Testing whether energies add for a hindered plane rotor

A plane rotor has H = −d²/dθ² + V with V = cos θ − (1/2) cos 2θ − 2 cos 3θ, on 2π-periodic functions and in units of its rotational constant. E₀ is its lowest energy. The ground state has no node, so work among states even in θ. With c = cos θ ∈ [−1, 1], V = −8c³ − c² + 7c + 1/2. Let e₁ and e₂ be the corresponding energies with V replaced by V₁ = 7c and by V₂ = −8c³ − c² + 1/2. Prove or refute the claim E₀ ≥ e₁ + e₂.

Bounds are rounded outwards (lower ones down, upper ones up). Percentages and bounds on e₁ + e₂ come from the rounded numbers as printed.

Adding the two Hamiltonians counts the kinetic energy twice, so the claim is not automatic. For real W(θ), integrating ‖ψ′ + Wψ‖² by parts gives H = A†A + U, with A = d/dθ + W and U = V + W′ − W². As A†A ≥ 0, H ≥ inf U, and a number lies under U if the difference can be written with no negative term.

For V₁. Take ψ = 1 − c, so that ψ′ = sin θ. Averaging over the normalized measure, ⟨cⁿ⁺²⟩/⟨cⁿ⟩ = (n + 1)/(n + 2) and odd moments vanish, so ⟨c²⟩ = 1/2. Then
  norm = ⟨c² − 2c + 1⟩ = 1/2 + 1 = 3/2
  kinetic = ⟨−c² + 1⟩ = −1/2 + 1 = 1/2
  potential = ⟨7c³ − 14c² + 7c⟩ = −7
and e₁ ≤ (1/2 − 7)/(3/2) = −13/3 < −4.33.

For V₂. Take ψ = 1 + c, so that ψ′ = −sin θ. Averaging over the normalized measure, ⟨cⁿ⁺²⟩/⟨cⁿ⟩ = (n + 1)/(n + 2) and odd moments vanish, so ⟨c²⟩ = 1/2 and ⟨c⁴⟩ = 3/8. Then
  norm = ⟨c² + 2c + 1⟩ = 1/2 + 1 = 3/2
  kinetic = ⟨−c² + 1⟩ = −1/2 + 1 = 1/2
  potential = ⟨−8c⁵ − 17c⁴ − 10c³ − c²/2 + c + 1/2⟩ = −51/8 − 1/4 + 1/2 = −49/8
and e₂ ≤ (1/2 − 49/8)/(3/2) = −15/4 = −3.75.

For V. With W = ac² sin θ, U = a²c⁶ − a²c⁴ + (3a − 8)c³ − c² + (7 − 2a)c + 1/2, and inf U is largest near a = 1.28. For W = c² sin θ,
  W′ = 3c³ − 2c and W² = c⁴ − c⁶
  U = c⁶ − c⁴ − 5c³ − c² + 5c + 1/2
  U + 2 = c⁶ − c⁴ − 5c³ − c² + 5c + 5/2 = (c + 2/3)²[c²(c − 2/3)² + (1 − c)(c/9 + 134/27) + 29/81] + (5c/81 + 197/1458) ≥ 0
so E₀ ≥ −2.

So e₁ + e₂ ≤ −8.08 < −2.00 ≤ E₀, and the claim is true here. Numerically (uncertified) e₁ ≈ −5.194, e₂ ≈ −5.356 and E₀ ≈ −0.572, so the sum is off by 567% of the zero-point energy (1.76).